Random springs in a harmonic striped square lattice: the zero-point energy

Atoms of mass 1 (A) and 2 (B) on the infinite striped square lattice (rows of A sites alternate with rows of B sites) have one displacement x each. An A site (1/2 of all) has 2 AA bonds and 2 AB bonds, and a B site has 2 AB bonds and 2 BB bonds. A bond costs ½K(x_i − x_j)², with K = 2 (AA), 1 (AB) and 2 (BB). Independently, with probability 3/4, each BB bond has its stiffness multiplied by 4.
Bound the quantum ground-state energy per atom, e, with ħ = 1.

Bounds and ranges, including those in percent, are rounded outwards (lower ends down, upper ends up). Gaps and other percentages come from the printed bounds.

Let ξ = 1 or 4 be the factor on a BB bond's stiffness, so that ξ_k = ⟨ξᵏ⟩ = 13/4, 49/4, 193/4, 769/4. With D the force-constant matrix in mass-weighted coordinates, e = ½ tr √D per atom. This is 0.99750 to 0.99756 if every ξ = 1, and 1.28445 to 1.28452 if every ξ = 4. It is jointly concave in the ξ's and, as a trace norm, jointly convex in their square roots. By Jensen's inequality, the uniform crystal with ξ = 13/4 gives e ≤ 1.2258, and that with ξ = 49/16 = ⟨√ξ⟩² gives e ≥ 1.2101. Raising one ξ lowers D^(−1/2), and with it the slope of e in any other, so e is also concave in the probability. Two pure domains thus give e ≥ 1/4 × 0.99750 + 3/4 × 1.28445 ≥ 1.2127.

At most μ₀ = 1 mode per atom can have ω > 0. The moments μ_k = tr Dᵏ per atom are sums over closed walks on the springs. Staying on one has the weight K(1/m_i + 1/m_j), and stepping to another at the same atom ±K/m. Using one BB bond j times brings a factor ξ_j:
μ₁ = 7/2 + ξ₁ = 27/4
μ₂ = 47/2 + 2ξ₁ + 2ξ₂ + ξ₁² = 1041/16
μ₃ = 191 + 6ξ₁ + 6ξ₂ + 3ξ₁² + 4ξ₃ + 6ξ₁ξ₂ = 11961/16
μ₄ = 1664 + 44ξ₁ + 20ξ₂ + 10ξ₁² + 16ξ₃ + 24ξ₁ξ₂ + 8ξ₄ + 16ξ₁ξ₃ + 9ξ₂² + 2ξ₁²ξ₂ = 305327/32

Now 2e sums ω over the modes, and μ_k sums ω²ᵏ. By Hölder's inequality, e ≤ ½√(μ₀μ₁) ≤ 1.2991 and e ≥ ½√(μ₁³/μ₂) ≥ 1.0870. Polynomials that are nonnegative for ω ≥ 0 and have no odd power beyond ω, summed over the modes, do better:
(ω − 2)²(ω − 3.5)²(ω² + 11ω + 37.25) = ω⁶ − 39.5ω⁴ + 850.3125ω² − 2329.25ω + 1825.25 ≥ 0, so 4658.5e ≤ 1825.25μ₀ + 850.3125μ₁ − 39.5μ₂ + μ₃, or e ≤ 1.2327.
ω(ω − 3)⁴(ω³ + 12ω² + 52.2ω + 86.4) = ω⁸ − 37.8ω⁶ + 567ω⁴ − 5103ω² + 6998.4ω ≥ 0, so 13996.8e ≥ 5103μ₁ − 567μ₂ + 37.8μ₃ − μ₄, or e ≥ 1.1624.

Such polynomials with n double roots need the moments up to μ_2n, and the best roots are Gauss nodes. The moments are exact, from an expansion in the fluctuations of ξ with the listed number of terms.
n | μ_2n/μ_(2n−1) | terms | e ≥ | e ≤ | gap/upper bound | seconds from n − 1 to n
2 | 12.8 | 61 | 1.177 | 1.232 | 4.5% | 0.003
3 | 14.3 | 215 | 1.2012 | 1.2214 | 1.7% | 0.004
4 | 15.1 | 681 | 1.2078 | 1.2184 | 0.87% | 0.008
5 | 15.6 | 2067 | 1.2111 | 1.2171 | 0.49% | 0.01
6 | 15.8 | 6157 | 1.2129 | 1.2165 | 0.30% | 0.04
8 | 16.1 | 52256 | 1.21440 | 1.21604 | 0.13% | 0.4
10 | 16.3 | 426286 | 1.21494 | 1.21585 | 0.075% | 3
12 | 16.4 | 3401177 | 1.21523 | 1.21577 | 0.044% | 23
In all, 1.21523 ≤ e ≤ 1.21577.

The random mixture lies 0.20% to 0.26% above two pure domains. At other probabilities, with n = 11:
probability | μ₁ | μ₂ | e ≥ | e ≤ | excess over domains
0.1 | 4.8 | 32.79 | 1.02693 | 1.02766 | 0.06% to 0.15%
0.25 | 5.25 | 39.5625 | 1.07136 | 1.07212 | 0.19% to 0.27%
0.5 | 6 | 51.75 | 1.14413 | 1.14488 | 0.27% to 0.35%
0.9 | 7.2 | 73.59 | 1.25673 | 1.25737 | 0.07% to 0.13%